Bose–Hubbard model on the honeycomb lattice at fixed chemical potential: moment bootstrap

Each site of the infinite honeycomb lattice holds any number of bosons, n = b†b. A site has 3 neighbours.
H = −Σ_⟨ij⟩ (b_i†b_j + h.c.) + Σ n_i(n_i − 1) − ½ Σ n_i.
Bound e, the lowest energy per site over all particle numbers.

Bounds and proved ranges are rounded outwards (lower ends down, upper ends up). Gaps come from the rounded bounds.

For a first lower bound, dropping (b_i − b_j)†(b_i − b_j) ≥ 0 from every bond leaves n(n − 1) − (7/2)n on each site. For n = 0, 1, 2, … this convex function starts 0, −7/2, −5, −9/2, −2, so e ≥ −5.

Trial states give the upper bounds −3.615 from a mean-field product with ⟨n⟩ = 1.99 and |⟨b⟩| = 1.37; −3.651 from a product of clusters of 4 sites.

The bootstrap works with the moments of a large periodic lattice's ground state, which stays a ground state when averaged over the space group, complex conjugation and the global phase. Let 1 be a neighbour of site 0, and average over the choices. Then
e = −½⟨n⟩ + ⟨b†²b²⟩ − 3⟨b₀†b₁⟩.
Minimizing this under constraints that the ground state obeys gives a lower bound. For any operators O, the matrix ⟨O†O′⟩ is positive (positivity), and ⟨[H, O]⟩ = 0 (stationarity). As no O can lower the energy, the matrix G(O, O′) = ½⟨O†[H, O′] + O′†[H, O]⟩ is positive too (stability). For example,
G(b, b) = ½⟨n⟩ − 2⟨b†²b²⟩ + 3⟨b₀†b₁⟩
G(b†, b†) = −1/2 + (7/2)⟨n⟩ + 2⟨b†²b²⟩ − 3⟨b₀†b₁⟩
G(n, n) = 3⟨b₀†b₁⟩
G(b², b²) = −⟨b†²b²⟩ − 4⟨b†³b³⟩ + 6⟨b₀†²b₀b₁⟩
G(b†b², b†b²) = −(3/2)⟨b†²b²⟩ − (11/2)⟨b†³b³⟩ − 2⟨b†⁴b⁴⟩ + 6⟨b₀†²b₀b₁⟩ + 3⟨b₀†³b₀²b₁⟩
G(b†², b†²) = 2 + 28⟨n⟩ + 25⟨b†²b²⟩ + 4⟨b†³b³⟩ − 12⟨b₀†b₁⟩ − 6⟨b₀†²b₀b₁⟩
G(b, b†b²) = −(3/2)⟨b†²b²⟩ − 2⟨b†³b³⟩ + 3⟨b₀†²b₀b₁⟩

The first rung is positivity for the operators 1, b₀², b₀³, and b, b† and n on site 0 and its 3 neighbours. Later rungs add stationarity and stability, which grow with the moments in use, and these groups of operators with their adjoints (not counting any that the first rung has):
hops (24 operators): b_i†b_j, n_j on bonds with an end within one step
far (30 operators): b within three steps
two-step (18 operators): b_i†b_k for two-step paths that contain site 0
cubics (104 operators): b_i, n_i b_i, n_i b_j, b_i†b_j² on the hops' bonds
pairs (37 operators): b_i², b_i b_j there
quartics (55 operators): b_i†²b_i², b_i†²b_i b_j, n_i n_j there
integers: ⟨O†(n₀ − m)(n₀ − m − 1)O′⟩ is positive, for m = 0…3 and O of degree 2 or less
Each dual certificate is checked in interval arithmetic. Its residual is controlled by a priori bounds ⟨b†ᵏbᵏ⟩ ≤ 2.8, 4.9, 9.1, 20, … for k = 1, 2, …, which follow from G(bᵏ, bᵏ) ≥ 0.

Each row keeps the earlier constraints. Where there was a choice, the first column shows the gap that each candidate would leave, and the best was taken. Gaps to −3.651 are relative to the size of the best trial state's hopping energy, which is 5.65.
gap if added | added | moments | largest matrix | e ≥ | gap | seconds (other candidates excluded)
– | first rung | 7 | 5 | −5.063 | 25% | 0.03
– | stationarity and stability | 11 | 5 | −5.063 | 25% | 0.02
hops 4.0%, far 25%, two-step 13%, cubics 9.0%, pairs 25%, quartics 20%, integers 24% | hops | 111 | 29 | −3.878 | 4.0% | 0.1
far 4.0%, two-step 3.3%, cubics 2.6%, pairs 3.3%, quartics 2.4%, integers 4.0% | quartics | 316 | 84 | −3.788 | 2.4% | 0.6
far 2.4%, two-step 2.1%, cubics 2.0%, pairs 2.4%, integers 2.2% | cubics | 1182 | 84 | −3.764 | 2.0% | 6
far 1.9%, two-step 1.9%, pairs 2.0%, integers 2.0% | far | 1296 | 84 | −3.756 | 1.9% | 9
two-step 1.7%, pairs 1.9%, integers 1.9% | two-step | 1470 | 102 | −3.749 | 1.7% | 8
pairs 1.7%, integers 1.7% | integers | 1560 | 102 | −3.749 | 1.7% | 11
– | pairs | 1641 | 102 | −3.749 | 1.7% | 12
The last rung has 117 stationarity equations. Its gap is 2.8% without stability, 2.6%* without quartics, 2.1% without cubics, 2.0% without hops, 1.9% without far, 1.8% without two-step, 1.8% without stationarity and still 1.7% without integers or without pairs. An asterisk means that the solver stalled short of the optimum, and the entry is the best that was certified with those constraints or some of them.

Some optimal moments of the first and last rungs follow. They are uncertified, and quantities at an optimum use their unrounded values. Extremizing a moment on the last rung, with the energy held below the best trial state's, proves a range for it. A dash marks a first-rung moment that isn't in e, or a range that wasn't calculated.
moment | first rung | last rung | proved range
⟨n⟩ | 2.25 | 2.01 | 1.92 to 2.07
⟨b†²b²⟩ | 2.81 | 3.00 | 2.72 to 3.18
⟨b₀†b₁⟩ | 2.25 | 1.91 | 1.80 to 1.96
⟨n₀n₁⟩ | – | 3.880 | –
⟨b†³b³⟩ | – | 3.182 | –
At the last optimum, G(b, b†b²)² ≤ G(b, b) G(b†b², b†b²) reads 1.07² ≤ 0.748 × 4.89. The bounds leave open whether the density is exactly 2. Maximizing e under the same constraints, with no trial state, gives e ≤ −0.871. In all, −3.749 ≤ e ≤ −3.651. Fitted to the last rung's moments, the operator A ≈ b₀ + 0.25n₀b₀ − 0.46 Σ_j b_j + 0.026n₀ Σ_j b_j − 0.037 Σ_j n_j b_j has ⟨A†A⟩ = 0.0013 before rounding, against 2.0 for its first term alone, so its square is a nearly tight constraint.

With stationarity, stability, hops, quartics and cubics added, at other chemical potentials:
coefficient of Σ n | e ≥ | trial state's e | ⟨n⟩
1/2 | −2.007 | −1.915 | 1.35 to 1.56
0 | −2.82 | −2.71 | 1.62 to 1.82
−1 | −4.84 | −4.71 | 2.15 to 2.35
−3/2 | −6.05 | −5.90 | 2.41 to 2.60